Delsarte–Yudin bounds for 19 axes on ℝP⁵ with the flat-topped repulsion exp(−(r/0.8)⁴)

N = 19 undirected axes in ℝ⁶ act as classical particles. Two at an angle θ have the distance r = sin θ. The energy E sums exp(−(r/0.8)⁴) over all 171 pairs, and E₀ is its minimum. Particles may coincide.

Bounds are rounded outwards (lower ones down, upper ones up). Gaps and the slack on the trial come from the printed bounds.

Write exp(−(r/0.8)⁴) as f(t), with t = cos²θ. The zonal polynomials of ℝP⁵ are P₁ = (6t − 1)/5, P₂ = (80t² − 48t + 3)/35, P₃ = (112t³ − 120t² + 30t − 1)/21, P₄ = (2304t⁴ − 3584t³ + 1680t² − 240t + 5)/165, P₅ = (5632t⁵ − 11520t⁴ + 8064t³ − 2240t² + 210t − 3)/143, … By the addition theorem, each structure factor S_k = 1 + (2/19) Σ_pairs P_k(t) is a sum of squares. For h = Σ c_k P_k,
E = 180.5 c₀ − 9.5 h(1) + Σ_pairs (f − h) + 9.5 Σ_(k≥1) c_k S_k,
so E₀ ≥ 180.5 c₀ − 9.5 h(1) if h ≤ f and c₁, c₂, … ≥ 0. Numerically f = 0.215 + 0.792 P₁ + 0.276 P₂ − 0.205 P₃ − 0.100 P₄ + 0.0112 P₅ + 0.0112 P₆ + … The negative P₃ term rules out h = f.

Linear programs find h, and interval arithmetic proves h ≤ f. The dual optimum (uncertified) gives a particle w partners at each contact point t, and its first negative S_k shows the least degree worth trying next.
degree | t (w) with w ≥ 0.01 | f(t) | lower bound | next S_k ≤ −0.002 (k ≤ 14) | seconds
1 | 0.12 (18) | 0.151 | 25.858 | – | 0.03

The best of 300 descents has, numerically, 2 kinds of site (16 + 3). Its pairs lie at t = 0 (×3), 0.064 (×24), 1/9 (×72), 0.147 (×48), 0.171 (×24), where f = 0.08704, 0.1179, 0.1453, 0.1690, 0.1867 (at the unrounded t). Its S_k start 0.012, 0.21, 1.8, 0.51, 1.1, 1.1. Its verified energy gives 25.858 ≤ E₀ ≤ 26.144. Random positions average 36.77, so the correlation energy (the amount that the upper bound saves) is 10.63. Relative to the correlation energy, the gap is 2.7% at degree 1.

A short certificate is exactly
h = 0.1812 + 0.541 P₁,
with h ≤ f proved on 9 subintervals. It has h(1) = 0.7222 against f(1) = 1, so E₀ ≥ 25.845. Its slack on the trial is 0.299. From unrounded values, S₁ supplies 21.1% of that. The table shares out the rest, assigning the trial's pairs to the nearest local minimum of f − h.
t | P₁ | f | h | pairs | share of slack
0.12 | −0.056 | 0.1510 | 0.1509 | 171 | 78.9%
1 | 1 | 1.0000 | 0.7222 | 0 | 0%

The same h gives E₀ ≥ 0.0906N² − 0.3611N for every N.
N | lower | upper
17 | 20.044 | 20.183
18 | 22.854 | 23.084
19 | 25.845 | 26.144
20 | 29.018 | 29.369
21 | 32.371 | 32.657